At which order in the interaction does each density-matrix bound fail? KSH, (6e, 7o)

The model geometry is Cs, with these bond lengths in Å: K–S 2.82; S–H 1.35. Angle: H–S–K 96°. H is the Coulomb Hamiltonian of 6 electrons in the 7 active orbitals of a ¹A′ CASSCF/def2-SVP solution, with 15 inner orbitals (12 a′, 3 a″) kept full. The orbitals listed are the canonical Hartree–Fock orbitals of this H. This finite model is defined by its integrals in double precision, and its lower bounds say nothing about the continuum.

Orbitals (Cs labels; main atomic weights; outer means beyond the valence shells):
1 (a′): σ(S–H); S 3p 57%, H 1s 27%
2 (a′): S 3p
3 (a″): S 3pπ
4 (a′): σ*(S–H); H 1s 36%, S 3p 36%, non-valence 21%
5 (a′), 6 (a″), 7 (a′): outer S d

The determinant Φ with occupations |2220000⟩ lies at −997.0992 hartree. E is H's lowest singlet eigenvalue, in millihartree (mEh) from there, and −E will be called the correlation energy. Now let F be Φ's Fock operator and H(λ) = F + λ(H − F), with integrals again in double precision. E(λ) is its lowest singlet eigenvalue minus ⟨Φ|H(λ)|Φ⟩. How do the lower bounds on E(λ)/λ² depend on λ?

Energy bounds are rounded outwards (lower ones down, upper ones up). The gaps and percentages that follow come from the printed numbers.

⟨H⟩ is linear in the one- and two-electron density matrices (the moments), so its minimum under conditions that every state obeys is a lower bound, here certified in interval arithmetic. The minimizing moments are called the optimum. With annihilators a, occupations n = a†a and their total N, ⟨B†B⟩ ≥ 0 for any linear combination B of monomials aa (D), a†a† (Q) or a†a (G). For aaa (T1) or a†aa (T2), the three-electron terms cancel in ⟨B†B + BB†⟩ ≥ 0. The moments are spin-invariant, and obey the sum rules ⟨X(N − 6)⟩ = ⟨XS_z⟩ = 0 for X = 1 or a†a.

The orbital energies are −408, −288, −258, 490, 832, 870, 994 mEh. As λ → 0, E/λ² tends to the MP2 energy. In it, moving electrons i,j → a,b gives −c(x² + y² − xy)/Δ, with the repulsion integrals x = (i,a|j,b) and y = (i,b|j,a), the rise Δ in orbital energies, and c = 1, 2 or 4 orderings of the indices. The largest terms are:
1,1 → 4,4: (1,4|1,4) = 115, so −115²/1796 = −7.4
1,2 → 4,5: (1,4|2,5) = 52 and (1,5|2,4) = −14, so −4×(52² + 14² + 52×14)/2018 = −7.2
2,3 → 6,7: (2,6|3,7) = 40 and (2,7|3,6) = −35, so −4×(40² + 35² + 40×35)/2410 = −7.0
1,3 → 5,6: (1,5|3,6) = 43 and (1,6|3,5) = 8, so −4×(43² + 8² − 43×8)/2368 = −2.7
2,2 → 5,5: (2,5|2,5) = 76, so −76²/2240 = −2.6
3,3 → 6,6: (3,6|3,6) = 75, so −75²/2256 = −2.5
2,2 → 6,6: (2,6|2,6) = 72, so −72²/2316 = −2.2
From unrounded integrals, all terms add up to −48.81 (uncertified).

Bounds on E/λ², from above by the numerically exact full-CI state Ψ, with each gap as a share of that correlation energy. Pauli caps each spin orbital at one electron, and – was not solved.
λ | weight of Φ | upper | D+Pauli | DQ | DG | DQG | DQG+T1 | DQG+T1+T2
1/32 | 0.99998 | −49.076 | −5545 (11199%) | −213.5 (335%) | −58.15 (18%) | −56.36 (15%) | −50.609 (3.1%) | –
1/16 | 0.99991 | −49.345 | −2907 (5791%) | −214.9 (336%) | −58.50 (19%) | −56.69 (15%) | −50.887 (3.1%) | –
1/8 | 0.9996 | −49.8943 | −1592 (3091%) | −217.8 (337%) | −59.23 (19%) | −57.34 (15%) | −51.455 (3.1%) | −49.8948 (0.0010%)
1/4 | 0.9984 | −51.0305 | −942 (1746%) | −224.0 (339%) | −60.73 (19%) | −58.72 (15%) | −52.643 (3.2%) | −51.0327 (0.0043%)
1/2 | 0.9931 | −53.4751 | −635 (1087%) | −237.9 (345%) | −64.05 (20%) | −61.77 (16%) | −55.259 (3.3%) | −53.4896 (0.027%)
1 | 0.966 | −59.2103 | −525 (787%) | −274 (363%) | −72.23 (22%) | −69.36 (17%) | −61.76 (4.3%) | −59.3316 (0.20%)
2 | 0.773 | −76.417 | −519 (579%) | −369 (383%) | −101.2 (32%) | −96.37 (26%) | −85.17 (11%) | −78.062 (2.2%)
−1/2 | 0.9952 | −44.9256 | −1354 (2914%) | −193.6 (331%) | −52.90 (18%) | −51.61 (15%) | −46.443 (3.4%) | −44.9311 (0.012%)
−1 | 0.984 | −41.6424 | −851 (1944%) | −180.2 (333%) | −49.03 (18%) | −48.06 (15%) | −43.285 (3.9%) | −41.6694 (0.065%)
seconds at λ = 1 | – | – | 0.08 | 0.1 | 0.2 | 0.2 | 0.4 | 2.3

If a gap in E goes as λᵖ, then doubling λ multiplies the gap in E/λ² by 2ᵖ⁻².
conditions | λ | p
D+Pauli | 1/32 to 1/16 | 2 + log₂(2857.655/5495.924) = 1.1
DQ | 1/32 to 1/16 | 2 + log₂(165.555/164.424) = 2.0
DG | 1/32 to 1/16 | 2 + log₂(9.155/9.074) = 2.0
DQG | 1/32 to 1/16 | 2 + log₂(7.345/7.284) = 2.0
DQG+T1 | 1/32 to 1/16 | 2 + log₂(1.542/1.533) = 2.0
DQG+T1+T2 | 1/4 to 1/2 | 2 + log₂(0.0145/0.0022) = 4.7
To judge by these couplings: D+Pauli fails already at first order; DQ, DG, DQG and DQG+T1 get the second-order (MP2) term wrong; DQG+T1+T2 has an error that falls much faster than λ².

An eigenvalue is the least value of a condition's mean square over B with coefficients of norm 1. These are uncertified, like the moments below (– if above −10⁻⁵).
λ | 1/8 | 1/4 | 1/2 | 1 | 2 | −1/2 | −1
G at the DQ optimum | −0.0068 | −0.028 | −0.12 | −0.46 | −1.2 | −0.079 | −0.24
T1 at the DQG optimum | −0.00005 | −0.00023 | −0.0011 | −0.0066 | −0.058 | −0.00057 | −0.0017
T2 at the DQG optimum | −0.00008 | −0.00034 | −0.0016 | −0.010 | −0.081 | −0.00081 | −0.0026

At λ = 1/4, the DQ optimum violates G, for example on orbitals 1 [σ(S–H)] and 2 [S 3p]. Take B₁ = a†₁↑a₂↑ and B₂ = a†₂↓a₁↓.
rounded mean of | Ψ | DQ
B₁†B₁ = (1−n₁↑)n₂↑ = n₂↑ − n₁↑n₂↑ | 0.0005 | −0.0005
B₂†B₂ = n₁↓(1−n₂↓) = n₁↓ − n₁↓n₂↓ | 0.0005 | −0.0005
B₁†B₂ = a†₂↑a₁↑a†₂↓a₁↓ = a†₂↑a†₂↓a₁↓a₁↑ | 0.0002 | 0.0022
The last column's −0.0005 for B₁ is already impossible, and the cross term makes it worse. For B = B₁ − B₂, ⟨B†B⟩ = −0.0005 − 0.0005 − 2×0.0022 = −0.0054, against 0.0006 in Ψ.

At λ = 1/4, the DQG optimum violates T1, for example on orbitals 1 [σ(S–H)], 3 [S 3pπ], 4 [σ*(S–H)] and 7 [outer S d]. Take B₁ = a₇↑a₃↑a₁↑ and B₂ = a₄↑a₃↑a₁↑ (braces are anticommutators).
rounded mean of | Ψ | DQG
{B₁†, B₁} = n₁↑n₃↑n₇↑ + (1−n₁↑)(1−n₃↑)(1−n₇↑) = 1 − n₁↑ − n₃↑ − n₇↑ + n₁↑n₃↑ + n₁↑n₇↑ + n₃↑n₇↑ | 0.00013 | 0.00017
{B₂†, B₂} = n₁↑n₃↑n₄↑ + (1−n₁↑)(1−n₃↑)(1−n₄↑) | 0.00010 | 0.00004
{B₁†, B₂} = [n₁↑n₃↑ − (1−n₁↑)(1−n₃↑)]a†₇↑a₄↑ = −(1 − n₁↑ − n₃↑)a†₇↑a₄↑ | 0.00009 | 0.00020
In the last column the cross term's size exceeds the Cauchy–Schwarz limit √(0.00017×0.00004) = 0.00008. For B = B₁ − B₂, ⟨B†B + BB†⟩ = 0.00017 + 0.00004 − 2×0.00020 = −0.00019, against 0.00005 in Ψ.

At λ = 1/4, the DQG optimum violates T2, for example on orbitals 1 [σ(S–H)], 2 [S 3p], 3 [S 3pπ], 4 [σ*(S–H)] and 6 [outer S d]. Take B₁ = a†₃↑a₂↑a₁↑ and B₂ = a†₆↑a₄↑a₁↑.
rounded mean of | Ψ | DQG
{B₁†, B₁} = n₁↑n₂↑(1−n₃↑) + (1−n₁↑)(1−n₂↑)n₃↑ = n₃↑ + n₁↑n₂↑ − n₁↑n₃↑ − n₂↑n₃↑ | 0.00039 | 0.00035
{B₂†, B₂} = n₁↑n₄↑(1−n₆↑) + (1−n₁↑)(1−n₄↑)n₆↑ | 0.00017 | 0.00002
{B₁†, B₂} = [n₁↑ + (1−n₁↑)]a†₂↑a†₆↑a₄↑a₃↑ = a†₂↑a†₆↑a₄↑a₃↑ | 0.00013 | 0.00016
In the last column the cross term's size exceeds the Cauchy–Schwarz limit √(0.00035×0.00002) = 0.00008. For B = B₁ − 2B₂, ⟨B†B + BB†⟩ = 0.00035 + 4×0.00002 − 4×0.00016 = −0.00021, against 0.00055 in Ψ.

At λ = 2, the DQ optimum violates G, for example on orbitals 3 [S 3pπ] and 6 [outer S d]. Take B₁ = a†₆↓a₃↓ and B₂ = a†₃↑a₆↑.
rounded mean of | Ψ | DQ
B₁†B₁ = n₃↓(1−n₆↓) = n₃↓ − n₃↓n₆↓ | 0.923 | 0.282
B₂†B₂ = (1−n₃↑)n₆↑ = n₆↑ − n₃↑n₆↑ | 0.028 | −0.040
B₁†B₂ = a†₃↓a₆↓a†₃↑a₆↑ = a†₃↑a†₃↓a₆↓a₆↑ | −0.109 | −0.348
The last column's −0.040 for B₂ is already impossible, and the cross term makes it worse. For B = B₁ + B₂, ⟨B†B⟩ = 0.282 − 0.040 − 2×0.348 = −0.454, against 0.733 in Ψ.

At λ = −1, the DG optimum violates Q, for example on orbitals 1 [σ(S–H)] and 4 [σ*(S–H)]. Take B₁ = a†₄↑a†₄↓ and B₂ = a†₁↑a†₁↓.
rounded mean of | Ψ | DG
B₁†B₁ = (1−n₄↑)(1−n₄↓) = 1 − n₄↑ − n₄↓ + n₄↑n₄↓ | 0.9924 | 0.9930
B₂†B₂ = (1−n₁↑)(1−n₁↓) = 1 − n₁↑ − n₁↓ + n₁↑n₁↓ | 0.0030 | 0.0030
B₁†B₂ = a₄↓a₄↑a†₁↑a†₁↓ = a†₁↑a†₁↓a₄↓a₄↑ | 0.0492 | 0.0608
In the last column the cross term's size exceeds the Cauchy–Schwarz limit √(0.9930×0.0030) = 0.0546. For B = B₁ − 13B₂, ⟨B†B⟩ = 0.9930 + 169×0.0030 − 26×0.0608 = −0.0808, against 0.2202 in Ψ.

The DQ gap is 16 times the DG gap with repulsion (λ = 1), and 19 times it with attraction (λ = −1).